Where the heavier nuclei go in HeH₄⁵⁺ as a piece of the triangular lattice

Sites 1–5 are fixed in the xy plane at (0,1), (1,0), (2,1), (4,1) and (6,1), with x in units of 0.35 and y in units of 0.35√3. Arrangement I has He on 1; II has He on 2; III has He on 3; IV has He on 4; V has He on 5. The other sites hold protons. An electron in ℝ³ has H = −½Δ − Σ Zᵢ/rᵢ in atomic units, Zᵢ being the 5 charges and rᵢ its distances to them. How do I, II, III, IV and V rank by the ground energy E, and by E + U with the nuclear repulsion U?

Bounds are rounded outwards (lower ones down, upper ones up). Differences and the percentage come from the printed bounds.

First, each one's point group, its repulsion, and the upper bound from an atomic orbital exp(−Zᵢrᵢ) on the best site:
I (Cs): U = 7/0.7 + 1/√1.47 + 3/1.4 + 1/√3.43 + 2/2.1 is in [14.4599, 14.4600]. Site 1 feels the potential 2/0.7 + 1/1.4 + 1/2.1 ≈ 4.05, and gives E ≤ −5.62.
II (Cs): U = 7/0.7 + 2/√1.47 + 2/1.4 + 2/√3.43 + 1/2.1 is in [14.6342, 14.6343]. Site 2 feels the potential 2/0.7 + 1/1.21 + 1/1.85 ≈ 4.22, and gives E ≤ −5.78.
III (Cs): U = 8/0.7 + 1/√1.47 + 3/1.4 + 1/√3.43 + 1/2.1 is in [15.4123, 15.4124]. Site 3 feels the potential 3/0.7 + 1/1.4 ≈ 5.00, and gives E ≤ −6.36.
IV (Cs): U = 7/0.7 + 2/√1.47 + 3/1.4 + 1/√3.43 + 1/2.1 is in [14.8085, 14.8086]. Site 4 feels the potential 2/0.7 + 1/1.21 + 1/1.4 ≈ 4.40, and gives E ≤ −5.94.
V (Cs): U = 6/0.7 + 1/√1.47 + 3/1.4 + 2/√3.43 + 2/2.1 is in [13.5713, 13.5714]. Site 5 feels the potential 1/0.7 + 1/1.4 + 1/1.85 + 1/2.1 ≈ 3.16, and gives E ≤ −4.93.

By Lieb's monotonicity theorem, E can't fall if none of the 10 distances shrinks. No matching of equal nuclei does that for any two of I, II, III, IV and V.

Write E = −k²/2. Relative to −½Δ + k²/2, each k/rᵢ has the eigenvalue 1/n on the nth shell of Sturmians (hydrogen orbitals with exponent k) about its site. Raising these to 1/(N+1) past shell N can only strengthen the attraction, and dropping them only weaken it, so finite matrices enclose E (Birman–Schwinger). The table has these enclosures, and how many of the 10 pairs they order.
N | I | II | III | IV | V | by E | by E+U | time
2 | [−6.88, −5.15] | [−6.92, −5.25] | [−7.14, −5.53] | [−6.79, −5.12] | [−6.32, −4.48] | 0 | 0 | 0.1 s
4 | [−6.39, −6.05] | [−6.47, −6.16] | [−6.78, −6.53] | [−6.42, −6.20] | [−5.77, −5.52] | 7 | 7 | 0.1 s
6 | [−6.322, −6.231] | [−6.410, −6.330] | [−6.736, −6.673] | [−6.371, −6.311] | [−5.715, −5.646] | 8 | 9 | 0.3 s
8 | [−6.307, −6.269] | [−6.397, −6.364] | [−6.726, −6.699] | [−6.361, −6.334] | [−5.703, −5.673] | 10 | 10 | 1.4 s
11 | [−6.300, −6.285] | [−6.391, −6.377] | [−6.721, −6.709] | [−6.356, −6.343] | [−5.697, −5.685] | 10 | 10 | 8.7 s

With the best bounds above, the differences in E are II − III in [0.318, 0.344], IV − II in [0.021, 0.048], I − IV in [0.043, 0.071] and V − I in [0.588, 0.615]. So III < II < IV < I < V. The widest enclosure is 1.5% of the least difference between III and V, 1.012. Despite a smaller U, II binds the electron better than IV. The single orbitals wrongly put IV below II. The differences in E + U are I − V in [0.273, 0.301], II − I in [0.068, 0.098], IV − II in [0.195, 0.223] and III − IV in [0.225, 0.251]. So V < I < II < IV < III.